Temple's bound for H₆⁵⁺ as a piece of the body-centred cubic lattice

Nuclei 1–6, each of charge 1, are fixed at (0,0,0), (0,2,0), (1,1,1), (2,2,0), (3,1,1) and (3,3,1), in units of 2.5/√3. An electron in ℝ³, at distances r₁, …, r₆ from them, has H = −½Δ − 1/r₁ − … − 1/r₆ in atomic units. We enclose its ground energy E from a trial function's mean ⟨H⟩ and variance σ².

Bounds are rounded outwards (lower ones down, upper ones up), and gaps come from the printed numbers. Each basis's ⟨H⟩ and Eckart's numerator are rounded up, and ρ and Eckart's denominator down.

The point group Ci makes the sites within {1,6}, {2,5} and {3,4} equivalent. The distances, which the sums use unrounded, are
site | to 1 | to 2 | to 3 | to 4 | to 5 | to 6 | others' charge/distance, summed | ⟨H⟩ in its 1s orbital
1 | 0 | 2.89 | 2.5 | 4.08 | 4.79 | 6.29 | 1.36 | −1.85
2 | 2.89 | 0 | 2.5 | 2.89 | 4.79 | 4.79 | 1.51 | −1.99
3 | 2.5 | 2.5 | 0 | 2.5 | 2.89 | 4.08 | 1.79 | −2.26

The ground state has no node, so the group leaves it unchanged, and all trial functions below are invariant too. If ρ is at most the next level of that symmetry, then ⟨(H−E)(H−ρ)⟩ ≥ 0, so E ≥ ⟨H⟩ − σ²/(ρ − ⟨H⟩) once ⟨H⟩ < ρ. Birman–Schwinger with N Sturmian shells on each of the 6 sites and a bounded tail certifies these floors under the first three such levels:
N | lowest | second | third | time
2 | −3.61 | −3.56 | −3.54 | 20 ms
4 | −2.56 | −2.14 | −2.11 | 30 ms
6 | −2.48 | −1.88 | −1.84 | 70 ms
8 | −2.47 | −1.83 | −1.79 | 0.3 s
10 | −2.463 | −1.813 | −1.766 | 1.4 s
So take ρ = −1.82.

As a first trial function u, add up
2e^(−0.5rᵢ²) + e^(−3rᵢ²) for i = 1,6;
4e^(−0.5rᵢ²) + 2e^(−3rᵢ²) for i = 2,5;
e^(−0.1rᵢ²) + 10e^(−0.5rᵢ²) + 6e^(−3rᵢ²) for i = 3,4.
With T = −½Δ and V = T − H, normalized u has ⟨T⟩ = 0.440, ⟨V⟩ = 2.843, ‖Tu‖² = 0.747, 2⟨Tu,Vu⟩ = 3.706 and ⟨V²⟩ = 9.047. So ⟨H⟩ is in [−2.404, −2.403] and σ² = ‖Hu‖² − ⟨H⟩² ≈ 0.747 − 3.706 + 9.047 − 5.775, from unrounded integrals, is at most 0.313, which gives E ≥ −2.404 − 0.313/0.583 ≥ −2.95.

Now give each site Gaussians with exponents 0.025×2.5ʲ, j = 0–31 for s, 1–10 for p, 1–6 for d and 2–4 for f, and keep their combinations of that symmetry; the interval integrals take 9.5 s. Temple uses the Ritz vector, and Lehmann's bound is Temple's maximized over the basis, which grows in j or in angular momentum, whichever gives the smaller σ². The split is the percentage of σ² within 0.12 of a site, from 0.12 to 1.2, and beyond 1.2 (uncertified).
basis | size | ⟨H⟩ | σ² ≤ | split | Temple | Lehmann | its gap/(−E)
s, j≤3 | 12 | −2.376 | 0.392 | 35/51/14 | −3.09 | −3.00 | 25%
s, j≤6 | 21 | −2.420 | 0.270 | 70/19/11 | −2.87 | −2.79 | 15%
s, j≤10 | 33 | −2.422 | 0.103 | 43/27/30 | −2.60 | −2.57 | 6.0%
sp, j≤10 | 123 | −2.4575 | 0.0422 | 93/3/4 | −2.524 | −2.519 | 2.5%
sp, j≤15 | 138 | −2.4575 | 0.00689 | 60/18/22 | −2.469 | −2.468 | 0.43%
sp, j≤20 | 153 | −2.45754 | 0.00323 | 14/38/48 | −2.4627 | −2.4622 | 0.19%
spd, j≤20 | 243 | −2.45830 | 0.000730 | 59/22/19 | −2.4595 | −2.4594 | 0.045%
spd, j≤25 | 258 | −2.458301 | 0.000366 | 18/44/38 | −2.45888 | −2.45873 | 0.017%
spdf, j≤25 | 321 | −2.458338 | 8.60×10⁻⁵ | 56/24/20 | −2.45848 | −2.45845 | 0.0046%
spdf, j≤31 | 339 | −2.4583380 | 4.62×10⁻⁵ | 18/45/37 | −2.458411 | −2.458384 | 0.0019%
In the last row Temple's bound is 4.62×10⁻⁵/0.638 ≈ 7.2×10⁻⁵ under ⟨H⟩, and beats the Sturmian floor −2.463.

Raising the top exponent from 238 to 23283 divides σ² by 6.1 and lifts Temple's bound by 0.055, while the unrounded ⟨H⟩ moves by 6×10⁻⁶. A missing cusp costs variance in proportion to (charge × ψ)² at the site. The best ψ has |ψ| = 0.081 at {1,6}, |ψ| = 0.16 at {2,5} and |ψ| = 0.38 at {3,4}, which, counting every site, predicts shares of 4%, 14% and 82%; within 0.12 of the sites, the row sp, j≤10 has 4%, 14% and 82%.

Leaving out some of the 339 functions moves the two unrounded bounds as follows:
left out | ⟨H⟩ rises by | Lehmann falls by
j>10 | 6.1×10⁻⁶ | 0.057
exponents up to 0.0625 | 3.2×10⁻⁷ | 2.3×10⁻⁶
p | 0.0013 | 0.0091
d | 0.00042 | 0.0021
f | 3.6×10⁻⁵ | 0.00028
those on {1,6} | 0.0019 | 0.0018
those on {2,5} | 0.0069 | 0.0074
those on {3,4} | 0.054 | 0.049

The second level's floor from N = 2, −3.56, is under E itself and can't serve as ρ. With ρ = −2.14 from N = 4, Temple's last gap would be 0.00015 in place of 7.2×10⁻⁵. Ignoring symmetry, ρ couldn't exceed the first excited level, about −2.149 (uncertified), which would widen the gap at least 2.0-fold. Lehmann's method with two levels under ρ = −1.77 gives E ≥ −2.458380. Its floor for the second level of this symmetry, with the second Ritz value, puts that level in [−1.8006, −1.7995], which is [0.6577, 0.6589] above E. By Eckart's inequality, at most (⟨H⟩ − E)/(ρ − E) ≤ 4.2×10⁻⁵/0.638 ≤ 6.6×10⁻⁵ of the last Ritz vector's squared norm lies outside the true state. Altogether −2.45838 ≤ E ≤ −2.458338.